A trapped electron with 20 nuclei, in a field

An electron spin 1/2 has H = 200 Sᶻ + Σ A S·I (model values, MHz) with 8 × ¹⁹F (I = 1/2, A = 15) and 12 × ¹⁹F (I = 1/2, A = 10). Bound the lowest energy E at M = Sᶻ + Σ Iᶻ = −9/2, −1/2 and 15/2.

Bounds are rounded outwards (lower ones down, upper ones up), and the pieces' minima and the coefficients in Hψ/ψ are rounded down. Gains and percentages come from the printed bounds.

A star of bonds has no sign problem, so by Perron–Frobenius each group's total spin K is maximal in the lowest state, K = (4, 6). Give each a piece A S·K + βSᶻ − μm, with m = Sᶻ + Kᶻ. These sum to H − μM if Σβ = 200 + μ, and then E ≥ μM + the sum of their minima. Their lower Breit–Rabi levels are −A/4 − μm − ½√(A²(K+½)² + 2Aβm + β²), or AK/2 ± β/2 − μm in the stretched states m = ±(K+½). With μ = 0, β = (117, 83) gives E ≥ −91.115 − 73.641 = −164.756 at every M.

Barta's bound is E ≥ min Hψ/ψ for any ψ > 0, with the off-diagonal elements made negative. View a group as 2K qubits with n up, and take ψ = Π zⁿ. To the diagonal energy, flip-flops add −Σ|A|z(2K − n)/2 with the electron up, and −Σ|A|n/(2z) with it down.

M = −9/2. The basis state Sᶻ = −1/2, Kᶻ = (2, −6) gives E ≤ −(200 + 15×2 − 10×6)/2 = −85. With μ = −6.4 the minima are:
  A = 15, β = 91, at m = −1/2: −3.75 − 3.2 − ½√(67.5² − 1365 + 91²) ≥ −60.505
  A = 10, β = 102.6, at m = −9/2: −2.5 − 28.8 − ½√(65² − 9234 + 102.6²) ≥ −68.441
So E ≥ −60.505 − 68.441 + 28.8 = −100.146. With z = (2.3, 0.87), Hψ/ψ is at least:
  electron up, Σn = 5: −150.2 + 24.75n₁ + 9.35n₂, least at (0, 5): −103.45
  electron down, Σn = 6: −40 − 10.761n₁ − 10.748n₂, least at (6, 0): −104.566
So E ≥ −104.566 by Barta. Diagonalizing 13 states certifies [−97.7565, −97.7564], with ⟨Kᶻ⟩ ≈ (−0.12, −3.98).

M = −1/2. The basis state Sᶻ = −1/2, Kᶻ = (4, −4) gives E ≤ −(200 + 15×4 − 10×4)/2 = −110. With μ = −5.1 the minima are:
  A = 15, β = 77, at m = 3/2: −3.75 + 7.65 − ½√(67.5² + 3465 + 77²) ≥ −55.156
  A = 10, β = 117.9, at m = −5/2: −2.5 − 12.75 − ½√(65² − 5895 + 117.9²) ≥ −70.546
So E ≥ −55.156 − 70.546 + 2.55 = −123.152. With z = (3, 2.5), Hψ/ψ is at least:
  electron up, Σn = 9: −290 + 30n₁ + 17.5n₂, least at (0, 9): −132.5
  electron down, Σn = 10: −40 − 10n₁ − 7n₂, least at (8, 2): −134
So E ≥ −134 by Barta. Diagonalizing 18 states certifies [−120.6235, −120.6234], with ⟨Kᶻ⟩ ≈ (1.68, −1.75).

M = 15/2. The basis state Sᶻ = −1/2, Kᶻ = (4, 4) gives E ≤ −(200 + 15×4 + 10×4)/2 = −150. With μ = −3.6 the minima are:
  A = 15, β = 73.4, at m = 7/2: −3.75 + 12.6 − ½√(67.5² + 7707 + 73.4²) ≥ −57.579
  A = 10, β = 123, at m = 9/2: −2.5 + 16.2 − ½√(65² + 11070 + 123²) ≥ −73.513
So E ≥ −57.579 − 73.513 − 27 = −158.092. With z = (13, 20), Hψ/ψ is at least:
  electron up, Σn = 17: −1940 + 105n₁ + 105n₂, least at (8, 9): −155
  electron down, Σn = 18: −40 − 8.077n₁ − 5.25n₂, least at (8, 10): −157.116
So E ≥ −157.116 by Barta. Diagonalizing 7 states certifies [−155.0904, −155.0903], with ⟨Kᶻ⟩ ≈ (3.65, 4.33).

Each bound's distance from the upper end of E's enclosure, relative to that end's gain below the basis state. The last two bounds optimize a log ψ that is quadratic in the n's:
M | gain | pieces | Barta | quadratic, lower | quadratic, upper
−9/2 | 12.7564 | 19% | 53% | −97.86 (0.81%) | −97.7557 (<0.01%)
−1/2 | 10.6234 | 24% | 126% | −121.09 (4.4%) | −120.6194 (0.038%)
15/2 | 5.0903 | 59% | 40% | −155.25 (3.1%) | −155.0874 (0.057%)